Boundary terms in a cluster bound for the Hubbard model on a chain with four-rings and four sites per cell at n = 1

Spin-½ electrons move on an infinite one-dimensional lattice with sites A, B, C and D in each cell. Each cell's bonds, with the far end's cell offset in brackets, are of three types:
  α: A–B, A–D, B–C, C–D
  β: B–B(1), D–D(1)
  γ: B–D(1)
Coordination numbers are 2 for A and C, and 5 for B and D.

  H = −Σ_bonds t T_ij + Σ_sites (U/2) q_i²,

with T_ij = Σ_σ (c†_iσ c_jσ + h.c.) and q_i = n_i − 1. Here t = 1 and U = 2. There is n = 1 electron per site, and e is the ground-state energy per site.

Take the cluster A0 B0 C0 D0 A1 D1, with sites numbered 1 to 6 in that order. Sites are named by position, so B1 is site B of cell 1. Which equalities between the means of equivalent operators raise its lower bound on e most, once the weights of H's own terms are optimized?

Bounds are rounded outwards (lower ones down, upper ones up). Gaps and percentages come from the printed numbers.

Averaging a ground state over the lattice's symmetries keeps its energy and gives equivalent terms equal means. The equivalent sites are A ~ C and B ~ D. So if a cluster operator h has the same total coefficient, for each type of term, as one cell of H, then 4e = ⟨h⟩, which is at least the lowest level λ of h over all sectors of particle number and Sᶻ. Particle–hole symmetry makes a chemical potential unnecessary. A cluster's means refer to the lowest state of h, or to a mixture if there are several. The cluster has the bonds α 12 14 23 34 56, β 46, γ 26. Equal weights give
  h = −0.8(T_12 + T_14 + T_23 + T_34 + T_56) − 2 T_46 − T_26 + (2/3)(q_1² + q_2² + q_3² + q_4² + q_5² + q_6²),
and e ≥ −1.3566. The largest sector has 400 states. Some of the means that should agree are (uncertified)
  q_2² 0.283, q_4² 0.395, q_6² 0.424;
  T_12 1.079, T_14 0.353, T_23 1.079, T_34 0.353, T_56 0.989.
The optimized weights round to
  h = −1.37(T_12 + T_23)/2 − 2.5(T_14 + T_34)/2 − 0.13 T_56 − 2 T_46 − T_26 + 2.01(q_1² + q_3²)/2 − 0.01 q_5² − 0.17 q_2² + 1.73 q_4² + 0.44 q_6².
With 0, 1, 2, … electrons the lowest levels are about 4.00, −0.13, −3.53, −4.34, −4.879, −4.900, −4.902, −4.900, −4.879, −4.34, −3.53, −0.13, 4.00. The proved minimum gives e ≥ −4.9020/4 = −1.2255. A separate certificate, not shown, has less rounded coefficients, and its own minimum over all particle numbers gives −1.2254.

Upper bounds come from trial states. Uncorrelated sites, filled at random so as to minimize just the on-site terms, have energy 0. A Hartree–Fock state in a doubled cell (local spins up to 0.35, hardly any net spin) gives e ≤ −0.9305. Matrix-product states of bond dimension 16, 40 and 100 give e ≤ −0.9367, −0.9547 and −0.9596. A gap is the distance from a lower bound to −0.9596, relative to the energy 0.9596 gained over the uncorrelated sites.

If operators F and G are equivalent in the lattice, a multiple of F − G may be added to h, and the best one forces ⟨F⟩ = ⟨G⟩. We write S_i for the spin at i, X_ij = Σ_σ (c†_iσ c_jσ + h.c.)(n_i,−σ − ½) and S_ij = ½ c†_i σ c_j + h.c. (σ being the Pauli matrices). For the five types of operator whose means disagree most, among simple ones on up to three orbitals, imposing just the most violated relation gives
  S_5·S_16 − S_1·S_25, with mean 0.132: e ≥ −1.2249;
  S_5·S_36 − S_3·S_25, with mean 0.132: e ≥ −1.2249;
  X_16 − X_52, with mean 0.128: e ≥ −1.2238;
  S_2·S_36 − S_6·S_25, with mean 0.118: e ≥ −1.2240;
  S_1·S_4 − S_2·S_3, with mean 0.110: e ≥ −1.2238.
Each step below makes such trials and keeps the best, reoptimizing all coefficients. An arrow is a translation, and ~ another symmetry.
step | F | G | their sites | ⟨F⟩, ⟨G⟩ before | both after | lower bound | its rise as a share of the starting gap
1 | S_1·S_4 | S_2·S_3 | A0 D0 ~ B0 C0 | −0.149, −0.259 | −0.171 | −1.2238 | 0.6%
2 | S_3·S_4 | S_1·S_2 | C0 D0 ~ A0 B0 | −0.116, −0.295 | −0.077 | −1.2215 | 0.9%
3 | S_1·S_4 | S_5·S_6 | A0 D0 → A1 D1 | −0.077, −0.184 | −0.111 | −1.2179 | 1.4%
4 | X_24 | X_42 | B0 D0 ~ D0 B0 | 0.148, 0.078 | 0.086 | −1.2146 | 1.2%
5 | X_61 | X_25 | D1 A0 ~ B0 A1 | 0.088, −0.089 | 0.085 | −1.2139 | 0.3%
6 | X_36 | X_52 | C0 D1 ~ A1 B0 | 0.192, 0.025 | 0.185 | −1.2124 | 0.6%
7 | S_1·S_6 | S_2·S_5 | A0 D1 ~ B0 A1 | 0.093, −0.130 | 0.087 | −1.2081 | 1.6%
8 | S_1·S_24 | S_3·S_24 | A0 B0 D0 ~ C0 B0 D0 | 0.009, −0.026 | −0.010 | −1.2070 | 0.4%
9 | q_5² T_12 | q_1² T_56 | A1 A0 B0 ~ A0 A1 D1 | 0.169, 0.129 | 0.136 | −1.2065 | 0.2%

At step 4 the largest mismatch, 0.211 between X_61 and X_25, would have gained 0.0010, against 0.0033 for the one kept.

Optimizing the weights of H's terms imposes 8 relations and gives −1.2254. Whole families, with P_ij = c†_i↑ c†_i↓ c_j↓ c_j↑ + h.c., Y_ij = Σ_σ (c†_iσ c_jσ + h.c.)(n_i,−σ − n_j,−σ)² and R_kij = c†_k↑ c†_k↓ (c_i↓ c_j↑ + c_j↓ c_i↑) + h.c., add to that:
family | more relations | lower bound | share of that gap closed
+ q_k² S_i·S_j | 24 | −1.2175 | 3.0%
+ S_i·S_j | 6 | −1.2177 | 2.9%
+ X_ij | 6 | −1.2210 | 1.7%
+ Y_ij | 4 | −1.2220 | 1.3%
+ S_k·S_ij | 8 | −1.2224 | 1.1%
+ q_i² q_j² | 6 | −1.2240 | 0.5%
+ q_k² T_ij | 16 | −1.2245 | 0.3%
+ P_ij | 6 | −1.2249 | 0.2%
+ R_kij | 8 | −1.2250 | 0.2%
+ q_i q_j | 6 | −1.2250 | 0.2%
+ q_k T_ij | 8 | −1.2250 | 0.2%
+ the families on up to two orbitals together | 34 | −1.2034 | 8.3%
+ the families on up to three orbitals together | 98 | −1.2027 | 8.5%
The first eight families' largest mismatches at the optimized weights are q_2² S_1·S_4 −0.054 against q_4² S_2·S_3 −0.095; S_1·S_4 −0.149 against S_2·S_3 −0.259; X_16 0.200 against X_52 0.072; Y_12 0.563 against Y_56 0.455; S_5·S_16 0.260 against S_1·S_25 0.128; q_2² q_5² 0.081 against q_1² q_6² 0.052; q_5² T_26 0.057 against q_1² T_26 0.012; P_36 −0.033 against P_25 −0.052.
The last row took 16 s from a warm start, and the nine chosen relations reach 83% of its gain over their starting point.

The gap 0.2431 of the best bound splits among the terms of H by the difference of their uncertified means:
term | coefficient per site | mean in the bound | in the best trial state | part of the gap
q_i² on A and C | 0.5 | 0.162 | 0.234 | 0.036
q_i² on B and D | 0.5 | 0.389 | 0.377 | −0.006
T_ij on α bonds | −1 | 0.624 | 0.808 | −0.184
T_ij on β bonds | −0.5 | 1.457 | 0.838 | 0.310
T_ij on γ bonds | −0.25 | 0.502 | 0.154 | 0.087

Result: −1.2027 ≤ e ≤ −0.9596, a gap of 25%. The lower bound comes from adding the families on up to three orbitals together, by a separate certificate that is not shown. The best mean-field energy found, −0.9305, is too high by 0.0291 to 0.2722.